Two-sided bounds on the ionization energies of cyanoacetylene

Cyanoacetylene, HCCCN, is linear, in the order H–C–C′–C″–N along z. It has C–H = 1.08 Å, C–C′ = 1.21 Å, C′–C″ = 1.38 Å and C″–N = 1.16 Å. Ĥ is the Coulomb Hamiltonian of 8 electrons (18 more are frozen) in 9 orbitals: 1π⁴ 2π⁴ of Hartree–Fock (RHF) in cc-pVDZ, and the lowest 5 of the 8 virtual combinations closest to the STO-3G space. Its rounded integrals define a finite-basis problem, not the continuum one. Energies are in eV, with totals counted from E(RHF) = −168.560 Eh. The Fock levels are 1π −14.77 (39% on C″), 2π −11.54 (37% on C), 3π 5.02 (35% on C), 10σ 11.73 and 4π 11.86 (33% on C″). Percentages are uncertified weights of orbitals on atoms and, below, of vectors in excitations i → a of the RHF determinant (only the largest are listed).

ψ is the lowest of 1500 ¹A₁ states (in C₂v). Bound the vertical ionization energies I₁ ≤ I₂ ≤ …, counted within each symmetry, to ²B₂ states of HCCCN⁺ in the same orbitals, with trial spaces of up to n + 1 holes and n particles (1h, 2h1p, …) and sharp floors under higher levels. Bounds are rounded outwards. Widths are taken from the printed bounds; other table entries, intermediate steps and diagnostics use unrounded values.

As exceptions, the intervals for I + ε and comparisons between bounds come from the printed numbers. In the tables, the Ritz value θ₁ is an upper bound, and so is rounded up.

A converged Temple bound fixes ψ's energy at −4.0550. Counted from there, Ritz values θ_j are upper bounds on I_j. Let W be the Gram matrix of their residuals, with W₁₁ = σ₁². Let β_m be level m + 1, rounded down after an untimed diagonalization and proved by a Cholesky factorization, so that I_(m+1) ≥ β_m. If θ_m < β_m, the eigenvalues of the m×m matrix θ_j δ_jk − W_jk/√((β_m − θ_j)(β_m − θ_k)) are lower bounds on I₁ to I_m (Lehmann; Temple for m = 1).

²B₂ has 1680 states, beginning with 88% 2π hole, 82% 1π hole, 78% 2π² → 3π and 80% 2π² → 3π, and β₁ = 14.56, β₂ = 18.05 and β₃ = 18.71. The bare 2π hole has θ = 11.541 + 4.055, and 10% of its variance is from 2h1p terms; its largest part is 34% 1π 2π² → 3π 4π. At 3h2p, θ₁ = 12.205, θ₂ = 15.022, W₁₁ = 14.92, W₂₂ = 18.92 and |W₁₂| = 0.4455. Temple gives I₁ ≥ 12.205 − 14.92/(14.56 − 12.205) ≈ 5.86. For m = 2 the diagonal is 12.205 − 14.92/5.845 = 9.65 and 15.022 − 18.92/3.028 = 8.77, and the coupling 0.4455/√(5.845×3.028) = 0.106, so I₁ ≥ 8.76 and I₂ ≥ 9.66.
space | size | ms | θ₁ | σ₁ | I₁ ≥ (m = 1) | I₁ ≥ (m = 2) | I₁ ≥ (m = 3) | I₂ without β₁
1h | 2 | 7 | 15.60 | 10.8 | – | – | – | ≤ 18.83
2h1p | 34 | 10 | 14.93 | 9.83 | – | −136 | – | [−15.67, 17.47]
3h2p | 216 | 13 | 12.21 | 3.86 | 5.86 | 8.76 | – | [9.66, 15.03]
4h3p | 668 | 56 | 12.09 | 3.14 | 8.10 | 10.38 | 9.99 | [12.18, 14.73]
5h4p | 1222 | 260 | 11.915 | 0.785 | 11.681 | 11.814 | 11.823 | [14.31, 14.59]
6h5p | 1566 | 570 | 11.911 | 0.543 | 11.799 | 11.862 | 11.866 | [14.515, 14.573]
At 5h4p, m = 3 is 2.5 times as tight as Temple.

The best bounds, including those from β, compare with Koopmans' theorem (ε is the Fock level, as rounded) as follows, for the distinct tabulated levels enclosed to within 2 eV:
state | largest part | I | width/I | Koopmans' −ε | I + ε
1 ²B₂ | 88% 2π hole | [11.866, 11.911] | 0.38% | 11.54 | [0.326, 0.371]
2 ²B₂ | 82% 1π hole | [14.56, 14.573] | 0.089% | 14.77 | [−0.210, −0.197]